Weighted clusters for the spin-1/2 Heisenberg model in a field on the sodalite net, h = 2

Spins 1/2 sit on the infinite sodalite net (the edges of packed truncated octahedra). Its 3D cell has six sites (A1 to A6), and A5(0,0,−1) is A5 shifted by (0,0,−1) cells. Each cell's twelve bonds are equivalent, with J = 1: A1–A2, A1–A3, A1–A4, A1–A5(0,0,−1), A2–A3(−1,0,0), A2–A5, A2–A6, A3–A4(0,−1,0), A3–A6(0,−1,−1), A4–A5(1,1,0), A4–A6, A5–A6(0,−1,0).
H = Σ J Sᵢ·Sⱼ − h Σ Sᶻᵢ counts each bond once, with h = 2 and ħ = 1. Bound the ground-state energy per site, e.

Bounds are rounded outwards (lower ones down, upper ones up), and a tiny safety margin can shift even round values. Unless stated otherwise, gaps and percentages come from the printed numbers.

Let c be the mean of ⟨S·S⟩ over the bonds and m that of ⟨Sᶻ⟩ over the sites. Then e = 2c − 2m. Let each bond take the field 0.5 |J| from each end. One bond splits by its total Sᶻ, with levels −0.75, 0.25, −0.25, 0.75. Term by term, e ≥ −2 × 0.75 = −1.5000.

Any state bounds e from above. These repeat a unit along the given cell vectors, perhaps with commuting or disjoint gates on top, so that interval arithmetic can evaluate them on the infinite lattice.
optimized unit | repeated by | e ≤
twelve unentangled spins | (1,1,0) (1,0,1) (0,1,1) | −0.75 + 10⁻⁶
twelve spins with 24 commuting gates exp(−iθSᶻSᶻ), one a bond, in local axes | (1,1,0) (1,0,1) (0,1,1) | −0.8284
one 14-site and one 10-site cluster | (2,2,0) (1,0,1) (0,1,1) | −0.8067
one 12-site cluster joined by three 4-site gates | (1,1,0) (1,0,1) (0,1,1) | −0.8424

For Anderson's cluster bound, spread one cell's total couplings, 12 for c and −12 for m, over the matching terms in a cluster, to make an operator W. Averaged over its symmetry copies, ⟨W⟩ = 6e in the ground state, so e ≥ λ/6 for its lowest eigenvalue λ. The weights can be tuned, and other terms added with weights that cancel over equivalent places, since neither changes that average. These are six of 37 clusters tried with tuned weights, each the best trade-off of bound and simplicity in its size range, except II, picked as a weaker contrast:
I, A1 with its four neighbours: A1, A2, A3, A4, A5(0,0,−1)
II, a hexagon: A1, A2, A5, A6(0,−1,0), A4(0,−1,0), A3
III, A1 with its four neighbours and two further sites: A1, A2, A3, A4, A5(0,0,−1), A6, A6(0,−1,−1)
IV, a bond with its six neighbours: A1, A2, A4, A6, A3, A5, A3(−1,0,0), A5(0,0,−1)
V, a square with its eight neighbours: A1, A2, A6, A4, A3, A5, A3(−1,0,0), A3(0,1,0), A5(0,1,0), A5(0,0,−1), A3(0,1,1), A5(1,1,0)
VI, a square with its eight neighbours and two further sites: A1, A2, A6, A4, A3(0,1,0), A5(1,1,0), A5, A3(−1,0,0), A3, A5(0,1,0), A5(0,0,−1), A3(0,1,1), A1(0,1,1), A6(0,−1,−1)

The table has certified lower bounds on e, with the number of free weights in brackets. The gap is from a row's best bound to the best trial state's energy, relative to that energy's magnitude, 0.8424.
cluster | sites | bonds | equal weights | tuned weights | added pair terms | added three-site terms | gap | seconds
I | 5 | 4 | −1.3501 | −0.9419 (1) | none free | none free | 12% | 0.1
II | 6 | 6 | −1.0394 | none free | none free | none free | 23% | 0.1
III | 7 | 8 | −0.9886 | −0.9287 (3) | −0.9158 (7) | −0.9158 (14) | 8.7% | 0.6
IV | 8 | 8 | −1.1287 | −0.9102 (5) | −0.8919 (15) | −0.8874 (39) | 5.3% | 1
V | 12 | 12 | −1.0966 | −0.8881 (2) | −0.8784 (6) | −0.8765 (13) | 4.0% | 4
VI | 14 | 16 | −1.0385 | −0.8846 (7) | −0.8728 (31) | not run | 3.6% | 17
On VI, tuned weights close 78% of the gap from −1.0385 and added pair terms 6.0%. The 5 sites of I beat the 6 of II by 0.0975.

Number the sites of V from 1 to 12. Each row's terms share its weight evenly.
for | terms | equal weight | mean in a ground state of that W | tuned weight
c | 1–2, 1–4, 2–3, 3–4 | 4 | −0.328 | 6.49
c | 1–5, 1–10, 2–6, 2–7, 3–9, 3–11, 4–8, 4–12 | 8 | −0.283 | 5.51
m | 1, 2, 3, 4 | −4 | −0.033 | −9.52
m | 5, 6, 7, 8, 9, 10, 11, 12 | −8 | 0.391 | −2.48
Equal weights let m be −0.033 on site 1 but 0.391 on the equivalent site 5. Tuning gives these two terms the weights −2.4 and −0.31, and both means become 0.176 in a mixture of the tuned W's lowest states. For total Sᶻ = 1, 2, 3, 4, 5, W's lowest levels are −5.2457, −5.3281, −5.3289, −5.2112, −4.6965, and no other sector goes below the least of them. With these rounded weights, interval Cholesky factorization proves W ≥ −5.3289, so e ≥ −0.8882. The table's −0.8881 comes from a separate certificate, with the weights tuned to seven decimals.

That optimum still tells apart operators that the lattice makes equivalent. Added terms equalize the sets (a) and (b) in turn, each the best of up to four tried, using two of the four further free weights.
set | added terms | mean just before its turn | weight
(a) | SˣSˣ + SʸSʸ on 1–3, 2–4 | 0.178 | −1.5
(a) | SˣSˣ + SʸSʸ on 5–10, 6–7, 8–12, 9–11 | 0.253 | 1.5
(b) | Sᶻ₁Sᶻ₃, Sᶻ₂Sᶻ₄ | 0.030 | −0.6
(b) | Sᶻ₅Sᶻ₁₀, Sᶻ₆Sᶻ₇, Sᶻ₈Sᶻ₁₂, Sᶻ₉Sᶻ₁₁ | 0.056 | 0.6
The four earlier weights are now 5.7, 6.3, −9.4, −2.6. With this rounding, W ≥ −5.2719, so e ≥ −0.8787, a gain of 0.0095. With unrounded weights, the two steps bring 79% and 21% of the gain. The table's −0.8784 comes from a separate certificate, with all six free weights tuned to seven decimals.

The best lower bound is the table's entry for VI with added pair terms, whose certificate isn't printed. So −0.8728 ≤ e ≤ −0.8424, which is 0.0924 to 0.1228 below the unentangled state's −0.75. Diagonalizing 12 sites with periods (1,1,0) (1,0,1) (0,1,1) gives an uncertified −0.8718.
uncertified mean | optimum of cluster VI | best trial state | difference × coefficient in e
c | −0.2463 | −0.2262 | 0.0402
m | 0.1900 | 0.1950 | −0.0100
The last column adds up to 0.0302, which differs from cluster VI's gap of 0.0304 owing to rounding.

Retuning cluster V, without added terms, at other values of h gives these bounds, beside its uncertified means:
h | e ≥ | c | m
0.5 | −0.7292 | −0.36 | 0.03
1 | −0.7587 | −0.34 | 0.08
1.5 | −0.8094 | −0.31 | 0.13
2.5 | −0.9945 | −0.18 | 0.25
3 | −1.1282 | −0.10 | 0.31
4 | −1.5001 | 0.19 | 0.47
Used as a trial state at another h, the original ground state has energy e + (−m)(h − 2), which can't be below that row's bound. Since e ≤ −0.8424, h = 3 gives m ≤ (−1.1282 + 0.8424)/(−1) ≤ 0.286 and h = 1 gives m ≥ (−0.7587 + 0.8424)/1 ≥ 0.083.